Choosing moments to bound the energy of a C₁₀H₁₀ non-Kekulé diradical with one square in the Hubbard model

The molecule is C₁₀H₁₀, with the SMILES [CH2]C(=C)C=CC1=CC([CH2])=C1. Its 10 carbons, numbered in that order, have one π orbital each, and the 10 bonds are 1–2–3, 4–5–6–7–8–9, 2–4, 6–10 and 8–10. The Hamiltonian is H = −t Σ hᵢⱼ + U Σ nᵢ↑nᵢ↓, where hᵢⱼ = Σσ (c†ᵢσ cⱼσ + h.c.) hops along a bond. Here t = 1 and U = 2, so energies are in units of t.

E₀ is the lowest energy of this finite lattice model with 10 π electrons. Which of 10 families of constraints raise a lower bound on it most cheaply?

Bounds are rounded outwards (lower ones down, upper ones up), and in the table of candidates, shares between 1.5% and 2% are rounded down. Unless stated otherwise, gaps and percentages come from the printed numbers.

The Hückel levels are ±2.281, ±1.835, ±1.116, ±0.428 and 0 (twice), so 10 free electrons leave an open shell, with two in the two orbitals at 0, at a total of −11.32. With the interaction, the best determinant found, which breaks spin symmetry with |n↑ − n↓| up to 0.72, gives E₀ ≤ −7.1150, and a Lanczos vector of spin 0 over 63,504 determinants gives E₀ ≤ −7.6164. Their difference, 0.5014, serves as the correlation energy.

A ground state makes the matrix ⟨A†B⟩ positive semidefinite for A, B in any list of operators, and has ⟨A†(Σnᵢ − 10)⟩ = 0, so the least ⟨H⟩ under these conditions is a lower bound. The first list has 1, cᵢσ, nᵢ, nᵢ↑nᵢ↓, cᵢ↑cᵢ↓, the spins Sᵢ and their adjoints. Averaging over spin rotations, particle–hole conjugation and the four permutations of the atoms that preserve H leaves 144 unknown moments, and the bound is −11.3209, which up to rounding is no better than dropping the interaction. No state has the optimal moments found. They make atom 2 empty, single and double with probabilities p₀ = 0.000, p₁ = 1.000 and p₂ = 0.000, for which Cauchy–Schwarz limits √(⟨h₁₂⟩² + ⟨h₂₃⟩² + ⟨h₂₄⟩²) to √(8p₁)(√p₀ + √p₂) = 0.00, yet they have √(1.286² + 1.286² + 0.821²) = 2.00.

At atom 2 the equations of motion are
  [c₂↑, H] = −c₁↑ − c₃↑ − c₄↑ + 2n₂↓c₂↑,
  [n₂↓c₂↑, H] = 2n₂↓c₂↑ − (n₂↓c₁↑ − S⁻₂c₁↓ + c†₁↓c₂↑c₂↓) − (n₂↓c₃↑ − S⁻₂c₃↓ + c†₃↓c₂↑c₂↓) − (n₂↓c₄↑ − S⁻₂c₄↓ + c†₄↓c₂↑c₂↓).
They suggest some of these 10 candidates, each taken together with adjoints, spin-rotated images and i ↔ j:
- Hubbard operators: nᵢ↓cᵢ↑ on the 10 atoms
- bond hops: c†ᵢσ cⱼσ′ on the 10 bonds
- spin-dressed electrons: Sᶻᵢcⱼ↑ + S⁻ᵢcⱼ↓ on the 10 bonds
- pair-dressed holes: c†ⱼ↓cᵢ↑cᵢ↓ on the 10 bonds
- spin twists: Sᵢ×Sⱼ on the 10 bonds
- spin-dressed Hubbard operators: Sᶻᵢ(nⱼ↓ − ½)cⱼ↑ + S⁻ᵢ(nⱼ↑ − ½)cⱼ↓ on the 10 bonds
- distant spin dressings: Sᶻᵢcₖ↑ + S⁻ᵢcₖ↓ on the 11 pairs i, k two bonds apart
- distant hops: c†ᵢσ cₖσ′ on the 11 pairs i, k two bonds apart
- three-site density matrices: ρ ⪰ 0 on the 13 connected triples
- four-site density matrices: ρ ⪰ 0 on the 13 connected sets of four

Each round tries every candidate left. The table gives the share of the remaining gap that it closes, and in brackets the moments that it adds. Of those that close at least 2% and a third of the round's largest share, the best per added moment is kept. A row ends when its family is kept. We stop after six rounds. Figures for sets whose bounds aren't printed use unrounded values.

candidate | round 1 | round 2 | round 3 | round 4 | round 5 | round 6
Hubbard operators | 83% (42)
bond hops | 70% (135) | 4% (135) | 9% (126) | 2% (111) | 1% (111) | 3% (93)
spin-dressed electrons | 0% (93) | 62% (131)
pair-dressed holes | 45% (80) | 7% (125) | 4% (204) | 5% (265) | 4% (329) | 16% (281)
spin twists | 0% (25) | 0% (25) | 5% (25) | 1% (25) | 1.5% (16) | 1% (16)
spin-dressed Hubbard operators | 0% (108) | 16% (131) | 15% (189) | 26% (265)
distant spin dressings | 0% (92) | 58% (134) | 61% (215)
distant hops | 0% (205) | 0% (191) | 20% (172) | 0% (154) | 0% (154) | 0% (145)
three-site density matrices | 62% (291) | 36% (270) | 37% (231) | 9% (216) | 19% (168)
four-site density matrices | 89% (2922) | 70% (2896) | 50% (2825) | 34% (2733) | 41% (2620) | 27% (2452)

round | added | moments | largest block | seconds for the kept set | E₀ ≥ | gap/correlation energy
1 | Hubbard operators | 186 | 16 | 0.1 | −8.2371 | 124%
2 | spin-dressed electrons | 317 | 30 | 0.2 | −7.8501 | 47%
3 | distant spin dressings | 532 | 44 | 0.4 | −7.7070 | 18%
4 | spin-dressed Hubbard operators | 797 | 58 | 0.7 | −7.6837 | 13%
5 | three-site density matrices | 965 | 58 | 1.5 | −7.6708 | 11%
6 | pair-dressed holes | 1246 | 72 | 2.3 | −7.6621 | 9.1%

The spin-dressed electrons work together with the Hubbard operators: they raise the bound by under 0.001 in round 1, but by 0.3870 in round 2. Once the Hubbard operators are in, the gain from four-site density matrices falls from 3.292 to 0.433. Leaving one family out of the final set multiplies its gap by 4.2 (Hubbard operators), 2.1 (spin-dressed electrons), 2.1 (distant spin dressings), 1.45 (spin-dressed Hubbard operators), 1.42 (three-site density matrices) and 1.19 (pair-dressed holes).

Here are some uncertified moments of the optima found, beside the symmetry-averaged trial state's. Spin correlations are left out where the energy needn't fix them yet.

moment | round 1 | round 2 | round 6 | trial state
⟨n₁↑n₁↓⟩ | 0.071 | 0.091 | 0.101 | 0.103
⟨n₂↑n₂↓⟩ | 0.176 | 0.178 | 0.186 | 0.187
⟨n₄↑n₄↓⟩ | 0.130 | 0.151 | 0.159 | 0.165
⟨n₅↑n₅↓⟩ | 0.144 | 0.160 | 0.166 | 0.170
⟨n₆↑n₆↓⟩ | 0.153 | 0.168 | 0.179 | 0.184
⟨n₇↑n₇↓⟩ | 0.084 | 0.110 | 0.122 | 0.123
⟨n₈↑n₈↓⟩ | 0.162 | 0.172 | 0.178 | 0.179
⟨h₁₂⟩ | 1.190 | 1.165 | 1.169 | 1.180
⟨h₂₄⟩ | 0.868 | 0.868 | 0.843 | 0.813
⟨h₄₅⟩ | 1.369 | 1.417 | 1.436 | 1.471
⟨h₅₆⟩ | 0.997 | 0.973 | 0.947 | 0.909
⟨h₆₇⟩ | 0.967 | 0.983 | 0.993 | 1.010
⟨h₇₈⟩ | 0.821 | 0.769 | 0.764 | 0.743
⟨h₈₉⟩ | 1.401 | 1.464 | 1.477 | 1.505
⟨S₁·S₂⟩ | – | −0.277 | −0.250 | −0.253
⟨S₂·S₄⟩ | – | −0.157 | −0.121 | −0.106
⟨S₄·S₅⟩ | – | −0.359 | −0.351 | −0.353
⟨S₅·S₆⟩ | – | −0.185 | −0.157 | −0.132
⟨S₆·S₇⟩ | – | −0.223 | −0.189 | −0.196
⟨S₇·S₈⟩ | – | −0.156 | −0.108 | −0.105

With the multipliers checked in interval arithmetic, the families kept give −7.6621 ≤ E₀ ≤ −7.6164. For other values of U, here is the bracket with the first list and Hubbard operators, and the share of it that one more family closes. Families that would need 1800 moments or more in the original model are left out.

U | 1 | 4 | 8 | 16
E₀ ≤ | −9.274 | −5.307 | −3.103 | −1.639
E₀ ≥ | −9.573 | −6.334 | −4.168 | −2.363
bond hops | 1% | 6% | 5% | 3%
spin-dressed electrons | 64% | 59% | 60% | 62%
pair-dressed holes | 8% | 6% | 4% | 2%
spin twists | 0% | 0% | 0% | 0%
spin-dressed Hubbard operators | 11% | 25% | 49% | 62%
distant spin dressings | 69% | 41% | 27% | 14%
distant hops | 0% | 0% | 0% | 0%
three-site density matrices | 45% | 34% | 40% | 46%